The hyperfine ground state of a colour centre with 15 nuclei

A spin 1, S₁, has H = Σ A S₁·I (model values, MHz) with 1 × ²⁹Si (I = 1/2, A = 12), 3 × ¹³C (I = 1/2, A = 8), 3 × ¹³C (I = 1/2, A = 6), 2 × ¹³C (I = 1/2, A = 4), 3 × ¹³C (I = 1/2, A = 2) and 3 × ¹³C (I = 1/2, A = −1). Bound the lowest energy E₀.

Bounds are rounded outwards (lower ones down, upper ones up), term by term in the sums for δ. Errors come from the printed bounds.

E₀ is at least the sum of the minima of H's parts, and for spins a ≤ b a dot product lies between −a(b+1) and ab. Nucleus by nucleus, E₀ ≥ −12×(1/2)×(1 + 1) − 3×8×(1/2)×(1 + 1) − 3×6×(1/2)×(1 + 1) − 2×4×(1/2)×(1 + 1) − 3×2×(1/2)×(1 + 1) − 3×1×1×(1/2) = −69.5.

Call the groups' total spins S₂ to S₇. A star of bonds has no sign problem, so by Perron–Frobenius the ground state has each at its largest size, K = 1/2 for S₂, 3×1/2 = 3/2 for S₃, 3×1/2 = 3/2 for S₄, 2×1/2 = 1 for S₅, 3×1/2 = 3/2 for S₆ and 3×1/2 = 3/2 for S₇. Lieb–Mattis gives its total spin, S = |1/2 + 3/2 + 3/2 + 1 + 3/2 − 3/2 − 1| = 7/2. The collinear state gives E₀ ≤ −1×(12×1/2 + 8×3/2 + 6×3/2 + 4×1 + 2×3/2 + 1×3/2) = −35.5, and group by group E₀ ≥ −12×(1/2)×(1 + 1) − 8×1×(3/2 + 1) − 6×1×(3/2 + 1) − 4×1×(1 + 1) − 2×1×(3/2 + 1) − 1×1×(3/2) = −61.5.

Slice the couplings into nested layers, each with one coupling to a sum of spins S(…):
  4 S₁·S₂ ≥ −4×(1/2)×(1 + 1) = −4
  2 S₁·S(2,3) ≥ −2×1×(2 + 1) = −6
  2 S₁·S(2,3,4) ≥ −2×1×(7/2 + 1) = −9
  2 S₁·S(2,3,4,5) ≥ −2×1×(9/2 + 1) = −11
  2 S₁·S(2…6) ≥ −2×1×(6 + 1) = −14
  −S₁·S₇ ≥ −1×1×(3/2) = −1.5
So E₀ ≥ −45.5.

The negative couplings give at least −1.5, and the positive ones can be treated better. Split S₁ into 2 spins 1/2, and minimize each alone. For spin 1/2 and A > 0 the ground state has every group up and the central spin down, mixed with single flip-flops. Its energy is −ΣAK/2 − δ, where the secular equation reads δ = Σ A²K/(2ΣAK + 2δ − A). Here 2ΣAK = 68 and A²K = 12²×1/2 = 72, 8²×3/2 = 96, 6²×3/2 = 54, 4²×1 = 16, 2²×3/2 = 6. The right side falls with δ, so upper and lower bounds alternate, starting from half the largest A:
  δ ≤ 6 gives δ ≥ 72/68 + 96/72 + 54/74 + 16/76 + 6/78 ≥ 1.058 + 1.333 + 0.729 + 0.21 + 0.076 = 3.406
  δ ≥ 3.406 gives δ ≤ 72/62.812 + 96/66.812 + 54/68.812 + 16/70.812 + 6/72.812 ≤ 1.147 + 1.437 + 0.785 + 0.226 + 0.083 = 3.678
  δ ≤ 3.678 gives δ ≥ 72/63.356 + 96/67.356 + 54/69.356 + 16/71.356 + 6/73.356 ≥ 1.1364 + 1.4252 + 0.7785 + 0.2242 + 0.0817 = 3.646
  δ ≥ 3.646 gives δ ≤ 72/63.292 + 96/67.292 + 54/69.292 + 16/71.292 + 6/73.292 ≤ 1.1376 + 1.4267 + 0.7794 + 0.2245 + 0.0819 = 3.6501
So E₀ ≥ −1.5 − 2×(68/4 + 3.6501) = −42.8002.

From above, couple spins of sizes a and b to c (a ⊗ b → c), step by step. In a coupled state Sᵢ acts as gᵢS(X) (projection theorem), with g = 1 at first. Joining X to Y adds the energy G times the product S(X)·S(Y), where G = Σ A gᵢgⱼ over the bonds between them:
  Align S(2,3,4,5) to 9/2: g = 1/9 for spin 1/2, 2/9 for spin 1 and 1/3 for spin 3/2.
  S₁ with S(2,3,4,5), 1 ⊗ 9/2 → 7/2: product (15.75 − 2 − 24.75)/2 = −5.5, G = 12×(1/9) + 8×(1/3) + 6×(1/3) + 4×(2/9) = 62/9, energy −341/9; g scales by (2 − 5.5)/15.75 = −2/9 and 11/9.
  S(1…5) with S₆, 7/2 ⊗ 3/2 → 5: product (30 − 15.75 − 3.75)/2 = 5.25, G = 2×(−2/9) = −4/9, energy −7/3; g scales by (15.75 + 5.25)/30 = 7/10 and 3/10.
  S(1…6) with S₇, 5 ⊗ 3/2 → 7/2: product (15.75 − 30 − 3.75)/2 = −9, G = −1×(−7/45) = 7/45, energy −1.4.
So E₀ ≤ −341/9 − 7/3 − 1.4 = −1873/45, with S = 7/2.

Diagonalizing 296 states certifies −42.581 ≤ E₀ ≤ −42.580 MHz. Measured from the upper end, and relative to the 7.08 that it gains below the collinear state, the errors are 380% for nuclei, 267% for groups, 41% for layers, 3.1% for δ and 14% for the coupled state. At total Sᶻ = 7/2, ⟨Sᶻ⟩ ≈ −0.736 for S₁, 0.408 for S₂, 1.308 for S₃, 1.344 for S₄, 0.919 for S₅, 1.420 for S₆ and −1.163 for S₇.